Making a bootstrap see the offset charge of a loop of three Josephson junctions

Superconducting islands 1 and 2 and the ground, 0, are joined by the junctions 1–0 (area 0.5), 1–2 and 2–0 (area 0.75). A junction of the default area, 1, has capacitance C and Josephson energy 0.5, in units of e²/2C. H = 4(n − g)ᵀc⁻¹(n − g) + V, where c is the capacitance matrix in units of C, nⱼ = −i ∂/∂φⱼ counts Cooper pairs, with no cut-off, the offset charges are g = (0.5, 0.25), and
  V = −0.25 cos φ₁ − 0.375 cos φ₂ − 0.5 cos(φ₁ − φ₂).
Bound the ground energy E₀.

Bounds, including those on the charging energy, ε and the shift, are rounded outwards (lower ones down, upper ones up). Gaps and percentages come from the printed numbers.

Here c = [1.5, −1; −1, 1.75], so the charging energy at g = 0 is (56n₁² + 64n₁n₂ + 48n₂²)/13. With the offsets it is (56n₁² + 64n₁n₂ + 48n₂² − 72n₁ − 56n₂ + 25)/13. With uⱼ = exp(iφⱼ), n − g has the same commutators as n, so squares alone can't prove more than the ground energy at g = 0. But charges are integers, which makes each of these products P nonnegative:
  n₁(n₁ − 1), n₂(n₂ − 1), (n₁ + n₂)(n₁ + n₂ − 1), (n₁ − n₂)(n₁ − n₂ − 1)

Subtracting
  2n₁(n₁ − 1) + 0.1n₂(n₂ − 1) + 0.8(n₁ + n₂)(n₁ + n₂ − 1)
leaves the charging energy (196n₁² + 432n₁n₂ + 363n₂² − 356n₁ − 443n₂ + 250)/130, which is at least 0.64 for all real n. Its offset can only raise the energy, so E₀ ≥ 0.64 + min ε, where ε is the local energy of any exp F under (196n₁² + 432n₁n₂ + 363n₂²)/130 + V. Take
  F = 0.2 cos φ₁ + 0.1 cos φ₂ + 0.4 cos(φ₁ − φ₂)
  ∂₁F = −0.2 sin φ₁ − 0.4 sin(φ₁ − φ₂)
  ∂₂F = −0.1 sin φ₂ + 0.4 sin(φ₁ − φ₂)
  ε = (−3179 + 164 cos φ₁ − 2170 cos φ₂ + 784 cos 2φ₁ + 864 cos(φ₁ + φ₂) − 3704 cos(φ₁ − φ₂) + 363 cos 2φ₂ − 320 cos(2φ₁ − φ₂) + 1176 cos(φ₁ − 2φ₂) + 2032 cos(2φ₁ − 2φ₂))/26000
A sum of squares proves ε ≥ −0.31, so E₀ ≥ 0.33. On the charge states (0, 0), (0, 1), (1, −1), (1, 0), (1, 1),
  H = [25/13, −0.1875, −0.25, −0.125, 0; −0.1875, 17/13, 0, −0.25, −0.125; −0.25, 0, 49/13, −0.1875, 0; −0.125, −0.25, −0.1875, 9/13, −0.1875; 0, −0.125, 0, −0.1875, 5],
and the vector (0.16, 0.38, 0.07, 1, 0.05) gives E₀ ≤ 0.555.

Level L imposes ⟨O†O⟩ ≥ 0 on products of up to L of V's exponentials, or up to L − 1 and one charge, and ⟨O†PO⟩ ≥ 0 on products of up to L − 1. The duals are checked exactly. The gap is the distance to the best upper bound, relative to the shift E₀(g) − E₀(0) ≈ 0.611.

L | free moments | lower bound without P | with P | gap | seconds
1 | 20 | −0.15 | 0.34 | 0.33 | 0.04
2 | 98 | −0.0721 | 0.5371 | 0.0030 | 0.5
3 | 248 | −0.0716373 | 0.5389538 | 8.8×10⁻⁶ | 10

A trial state with all |nⱼ| ≤ 15 gives E₀ ≤ 0.5389592. At g = 0, the last bound without P and a similar trial state put E₀(0) in [−0.0716373, −0.0716354], so the shift lies in [0.6105892, 0.6105965]. At level 2 the heaviest term with P is about 1.7 O†PO, with P = n₁(n₁ − 1) and O ≈ 1 − 0.1u₂ + 0.1u₂⁻¹ − 0.1u₁u₂⁻¹, rounded to tenths and without any smaller terms.

kept at level 2 (selected cases) | lower bound | part of the full gain
no P | −0.0721 | 0%
only ⟨P⟩ ≥ 0 | 0.4555 | 86.6%
only single islands' P | 0.4247 | 81.5%
only P = n₁(n₁ − 1) | 0.4199 | 80.8%
only P = n₂(n₂ − 1) | 0.0608 | 21.8%
only P = (n₁ + n₂)(n₁ + n₂ − 1) | 0.1205 | 31.6%
everything | 0.5371 | 100%

The last optimum without P has ⟨n⟩ = g, and its least ⟨P⟩ is ⟨n₁(n₁ − 1)⟩ = −0.23, which no integer charge allows.

As the first offset varies, with the products P shifted to follow it:

g₁ | E₀, from level 2 and a trial state
0 | [0.14773, 0.14861]
0.2 | [0.5310, 0.5331]
0.4 | [0.7657, 0.7691]
0.6 | [0.3148, 0.3165]
0.8 | [0.0725, 0.0736]